Temple and Schur bounds for Cu₅ as an open chain of 5

All 5 sites are Cu²⁺ (s = 1/2). H = Σ J Sᵢ·Sⱼ over 4 bonds (model values, cm⁻¹):
J = 10 on 1–2, 2–3
J = 9 on 3–4, 4–5
Bound E(S), the lowest energy of total spin S, and find the ground state's spin.

Bounds are rounded outwards (lower ones down, upper ones up), and the terms of Schur's sum are rounded up. Errors and differences come from the printed numbers.

With S(…) summing spins, H is H₀ = 10 S(1,3)·S₂ + 9 S₄·S₅ plus V = 9 S₃·S₄. If S(1,3), S(1,2,3) and S(4,5) have spins a, b and c, H₀ has Kambe's levels ε = −5 a(a+1) + 5 b(b+1) + 4.5 c(c+1) − 10.5. Also 9 S₃·S₄ ≥ −9×(1/2)×(1/2 + 1) = −6.75.

By Weyl, a sector's nth level is at least its nth ε − 6.75; ρ is this bound for n = 2. Its first Kambe state has ⟨H⟩ = η ≥ E, where each bond of V adds J × projection factors × the dot product of the groups it joins. V's squared elements w to other states follow from 6j symbols, and only nonzero ones are listed. Temple gives E ≥ η − Σw/(ρ − η) if η < ρ. The Schur complement gives E ≥ L if L < ρ and Σ w/(ε − 6.75 − L) ≤ η − L.

S = 1/2, 5 multiplets: (a, b, c) = (1, 1/2, 0) at ε = −16.75, (1, 1/2, 1) at −7.75, (0, 1/2, 0) at −6.75, (0, 1/2, 1) at 2.25, …
  η = −16.75 + 0 = −16.75, and ρ = −14.5.
  To (1, 1/2, 1) at −7.75: w = 9²×1/12 = 6.75
  To (0, 1/2, 1) at 2.25: w = 9²×1/16 = 5.0625
  To (1, 3/2, 1) at 7.25: w = 9²×1/24 = 3.375
  Temple: E ≥ −16.75 − 15.1875/2.25 ≥ −23.50.
  Schur: L = −18.84 works, as 6.75/4.34 + 5.0625/14.34 + 3.375/19.34 ≤ 1.556 + 0.354 + 0.175 = 2.085 ≤ 2.09.

S = 3/2, 4 multiplets: (a, b, c) = (1, 1/2, 1) at ε = −7.75, (1, 3/2, 0) at −1.75, (0, 1/2, 1) at 2.25, (1, 3/2, 1) at 7.25.
  η = −7.75 + 9×(2/3)×(1/2)×(1/2) = −6.25, and ρ = −8.5.
  To (1, 3/2, 0) at −1.75: w = 9²×1/48 = 1.6875
  To (0, 1/2, 1) at 2.25: w = 9²×1/48 = 1.6875
  To (1, 3/2, 1) at 7.25: w = 9²×5/144 = 2.8125
  Temple fails, as η ≥ ρ.
  Schur: L = −9.23 works, as 1.6875/0.73 + 1.6875/4.73 + 2.8125/9.73 ≤ 2.312 + 0.357 + 0.29 = 2.959 ≤ 2.98.

Diagonalization certifies −18.317 ≤ E(1/2) ≤ −18.316. Errors from that upper end, relative to η − E ≈ −16.75 + 18.316 = 1.566, with Schur and Ritz keeping the lowest Kambe states exactly:
  Weyl: ≥ −23.5 (331%)
  Temple: ≥ −23.50 (331%)
  1 state: ≥ −18.84 (33%), ≤ −16.75 (100%)
  2 states: ≥ −18.62 (19%), ≤ −17.71 (39%)
  3 states: ≥ −18.51 (12%), ≤ −17.77 (35%)
  4 states: ≥ −18.331 (0.96%), ≤ −18.235 (5.2%)

For other spins Weyl gives E(5/2) ≥ 0.5 from (1, 3/2, 1). So S = 1/2 is lowest, by between −9.23 + 18.316 = 9.086 and −6.25 + 18.317 = 12.067 cm⁻¹.